Lattice gas on the stacked kagome lattice, with V₁, V₁′, V₂, V₃ and V₄′

The infinite stacked kagome lattice consists of the integer points (x, y, z) with x and y not both even, with metric R² = x² + xy + y² + z². Each site has an occupation n = 0 or 1, and H = Σ V nᵢnⱼ, counting each pair once, with couplings labelled by symmetry class.

class | R² | example | pairs per site
1 | 1 | (1,0,0) to (0,1,0), Δz = 0 | 2
1′ | 1 | (1,0,0) to (1,0,1), Δz = ±1 | 1
2 | 2 | (0,1,0) to (1,0,1) | 4
3 | 3 | (−1,0,0) to (0,1,0) | 2
4′ | 4 | (0,1,0) to (2,1,0), ends share 1 class-1 neighbour | 2

Bound the least energy per site E₀ at each density θ from 0 to 1/2, for (V₁, V₁′, V₂, V₃, V₄′) = (8, −6, 1, 1, 1), (6, 3, 2, 1, 1) and (8, 4, 2, −9, −6).

With spatial averages θ = ⟨n⟩ and P = ⟨nᵢnⱼ⟩, the energy per site is E = 2V₁P₁ + V₁′P₁′ + 4V₂P₂ + 2V₃P₃ + 2V₄′P₄′. An inequality that holds in every state of a small cluster can be averaged over all the cluster's symmetry images. That makes it a linear constraint on these moments in any configuration, periodic or not. Below, a, b, c, … are the values on a cluster's sites, in order, and brackets give the classes of their pairs. Coexisting domains of two structures attain the chord between their points (θ, E). Kanamori's method proves a chord to be E₀ by writing E minus the chord as a sum of nonnegative terms.

For (8, −6, 1, 1, 1), E = 16P₁ − 6P₁′ + 4P₂ + 2P₃ + 2P₄′. A search of periodic cells suggests these structures, with moments (θ, P₁, P₁′, P₂, P₃, P₄′):
I: the empty lattice; (0, 0, 0, 0, 0, 0); E = 0
II: particles only at (0,1,0), (3,1,0), (−1,4,0), (1,4,0), (3,4,0), with periods (0,0,1), (6,0,0), (0,6,0) (27-site cell, space group Cmmm); (5/27, 0, 5/27, 0, 0, 0); E = −10/9
III: particles only where 3x + 2y ≡ 1 mod 6 (9-site cell, space group P2/m); (2/9, 0, 2/9, 0, 0, 1/18); E = −11/9
IV: particles only where x + y ≡ 0 mod 2 (3-site cell, space group Cmmm); (1/3, 0, 1/3, 0, 0, 1/3); E = −4/3
V: particles only where 3x + y ≡ 1, 3 mod 6 (9-site cell, space group P2/m); (4/9, 1/9, 4/9, 1/9, 1/9, 5/18); E = 1/3
VI: particles only where 2x + y ≡ 0, 3 mod 4 (6-site cell, space group Pmm2); (1/2, 1/6, 1/2, 1/6, 1/3, 1/6); E = 4/3

On the pair a (1,0,0), b (1,0,1) [in class 1′], L₁ = ⟨b(1−a)⟩ = θ − P₁′ ≥ 0.
Chord I–II is exact, as E + 6θ = 6L₁ + 16P₁ + 4P₂ + 2P₃ + 2P₄′ ≥ 0.
On the 5-site cluster a (1,0,0), b (0,1,0), c (2,1,0), d (1,2,0), e (1,1,1) [ab, cd in class 1; ae, be, ce, de in 2; ac, bd in 3; ad, bc in 4′], the integer N = a+b+c+d+e has ⟨N⟩ = 5θ and ⟨N²⟩ = 5θ + 4P₁ + 8P₂ + 4P₃ + 4P₄′, so (N−1)(N−2) ≥ 0 gives L₂ = 1 − 5θ + 2P₁ + 4P₂ + 2P₃ + 2P₄′ ≥ 0.
Chord II–III is not proved: E − (−3θ − 3/5) = 6L₁ + (3/5)L₂ + (74/5)P₁ + (8/5)P₂ + (4/5)P₃ + (4/5)P₄′ ≥ 0 falls 2/45 short, at moments (1/5, 0, 1/5, 0, 0, 0) for which no structure was found.
Chord III–IV is exact, as E − (−θ − 1) = 6L₁ + L₂ + 14P₁ ≥ 0.
On (1,0,0), (0,1,0), (1,0,1) [ab in 1; ac in 1′; bc in 2], (a+b−c)(a+b−c−1) ≥ 0 gives L₃ = θ + P₁ − P₁′ − P₂ ≥ 0.
On (1,0,0), (0,1,0), (1,1,0) [all pairs in class 1], (a+b+c−1)(a+b+c−2) ≥ 0 gives L₄ = 1 − 3θ + 3P₁ ≥ 0.
On the sites of L₂, N = a+b+c+d+2e has ⟨N⟩ = 6θ and ⟨N²⟩ = 8θ + 4P₁ + 16P₂ + 4P₃ + 4P₄′, so (N−2)(N−3) ≥ 0 gives L₅ = 3 − 11θ + 2P₁ + 8P₂ + 2P₃ + 2P₄′ ≥ 0.
Chord IV–V is exact, as E − (15θ − 19/3) = 2L₁ + 4L₃ + (10/3)L₄ + L₅ ≥ 0.
On the sites of L₂, N = a+b+c+d+e has ⟨N⟩ = 5θ and ⟨N²⟩ = 5θ + 4P₁ + 8P₂ + 4P₃ + 4P₄′, so (N−2)(N−3) ≥ 0 gives L₆ = 3 − 10θ + 2P₁ + 4P₂ + 2P₃ + 2P₄′ ≥ 0.
Chord V–VI is exact, as E − (18θ − 23/3) = 6L₁ + (14/3)L₄ + L₆ ≥ 0.

So at chemical potential μ the ground state has θ = 1/3 for −1 < μ < 15 and θ = 4/9 for 15 < μ < 18. This leaves out the structures next to an unproved chord. A linear program at fixed θ also bounds E₀, starting from the range that the one-site moment leaves each term alone (Fréchet's inequalities). The table gives its bound at the θ of II, III, IV, V and VI as larger clusters are admitted, and the worst gap there, relative to the 10/3 by which IV beats a random arrangement with the same θ, which has E = 2.

θ | 5/27 | 2/9 | 1/3 | 4/9 | 1/2 | gap
each term alone (Fréchet) | −10/9 | −4/3 | −2 | −8/3 | −3 | 130%
plus L on ≤ 3 sites | −10/9 | −4/3 | −2 | −8/9 | −1/3 | 50%
plus L on ≤ 5 sites | −10/9 | −11/9 | −4/3 | 1/3 | 4/3 | 0

For (6, 3, 2, 1, 1), E = 12P₁ + 3P₁′ + 8P₂ + 2P₃ + 2P₄′. The candidates are:
I: θ = 0, E = 0
VII: particles only where y + 2z ≡ 0 mod 4 (6-site cell, space group Immm); (1/6, 0, 0, 0, 0, 0); E = 0
IV: θ = 1/3, E = 5/3
VIII: particles only at (1,0,0), (0,1,0), (1,3,0), (0,1,1), (1,2,1), (1,3,1), with periods (2,0,0), (0,0,2), (−2,4,0) (12-site cell, space group Pmmn); (1/2, 1/6, 1/3, 1/6, 1/3, 1/6); E = 16/3

Chord I–VII is exact, as E = 12P₁ + 3P₁′ + 8P₂ + 2P₃ + 2P₄′ ≥ 0.
On a (1,0,0), b (0,1,0), c (1,1,0), d (2,1,0), e (1,2,0), f (1,1,1) [ab, ac, bc, cd, ce, de in 1; cf in 1′; af, bf, df, ef in 2; ad, be in 3; ae, bd in 4′], N = a+b+c+d+e+f has ⟨N⟩ = 6θ and ⟨N²⟩ = 6θ + 12P₁ + 2P₁′ + 8P₂ + 4P₃ + 4P₄′, so (N−1)(N−2) ≥ 0 gives L₇ = 1 − 6θ + 6P₁ + P₁′ + 4P₂ + 2P₃ + 2P₄′ ≥ 0.
On a (1,0,0), b (0,1,0), c (1,1,0), d (1,0,1), e (0,1,1), f (1,1,1) [ab, ac, bc, de, df, ef in 1; ad, be, cf in 1′; ae, af, bd, bf, cd, ce in 2], N = a+b+c+d+e+f has ⟨N⟩ = 6θ and ⟨N²⟩ = 6θ + 12P₁ + 6P₁′ + 12P₂, so (N−1)(N−2) ≥ 0 gives L₈ = 1 − 6θ + 6P₁ + 3P₁′ + 6P₂ ≥ 0.
Chord VII–IV is exact, as E − (10θ − 5/3) = L₇ + (2/3)L₈ + 2P₁ ≥ 0.
On the sites of L₈, N = a+b+c+d+e+f has ⟨N⟩ = 6θ and ⟨N²⟩ = 6θ + 12P₁ + 6P₁′ + 12P₂, so (N−2)(N−3) ≥ 0 gives L₉ = 1 − 4θ + 2P₁ + P₁′ + 2P₂ ≥ 0.
On the sites of L₇, N = a+b+c+d+e+f has ⟨N⟩ = 6θ and ⟨N²⟩ = 6θ + 12P₁ + 2P₁′ + 8P₂ + 4P₃ + 4P₄′, so (N−2)(N−3) ≥ 0 gives L₁₀ = 3 − 12θ + 6P₁ + P₁′ + 4P₂ + 2P₃ + 2P₄′ ≥ 0.
Chord IV–VIII is exact, as E − (22θ − 17/3) = (2/3)L₄ + 2L₉ + L₁₀ ≥ 0.
So θ = 1/6 for 0 < μ < 10 and θ = 1/3 for 10 < μ < 22. At θ = 1/2 the linear program's bound, with Fréchet's inequalities always kept, drops from 16/3 to 5 without L₄, 14/3 without L₉ and 5 without L₁₀. No other single L matters there.

For (8, 4, 2, −9, −6), E = 16P₁ + 4P₁′ + 8P₂ − 18P₃ − 12P₄′. The candidates are:
I: θ = 0, E = 0
IX: particles only where 2x − 2y + 3z ≡ 0 mod 6 (18-site cell, space group P6/mmm); (1/6, 0, 0, 0, 1/6, 0); E = −3
X: particles only where 2x − 2y + 3z ≡ 0, 2 mod 6 (18-site cell, space group P6/mmm); (1/3, 1/6, 0, 0, 1/3, 1/6); E = −16/3
XI: particles only where z ≡ 0 mod 2 (6-site cell, space group P6/mmm); (1/2, 1/2, 0, 0, 1/2, 1/2); E = −7

On (−1,0,0), (0,1,0) [in class 3], L₁₁ = ⟨a(1−b)⟩ = θ − P₃ ≥ 0.
On (1,0,0), (0,1,0), (2,1,0) [ab in 1; ac in 3; bc in 4′], (a+b−c)(a+b−c−1) ≥ 0 gives L₁₂ = θ + P₁ − P₃ − P₄′ ≥ 0.
Chord I–IX is exact, as E + 18θ = 6L₁₁ + 12L₁₂ + 4P₁ + 4P₁′ + 8P₂ ≥ 0.
Chord IX–X is exact, as E − (−14θ − 2/3) = (2/3)L₈ + 6L₁₁ + 12L₁₂ + 2P₁′ + 4P₂ ≥ 0.
Chord X–XI is exact, as E − (−10θ − 2) = 2L₉ + 6L₁₁ + 12L₁₂ + 2P₁′ + 4P₂ ≥ 0.
So θ = 1/6 for −18 < μ < −14 and θ = 1/3 for −14 < μ < −10. At θ = 1/2 the linear program's bound drops from −7 to −15/2 without L₉ and −29/3 without L₁₂. No other single L matters there.

The searches whose results were kept took 0.1 s, with candidate clusters and inequalities already listed.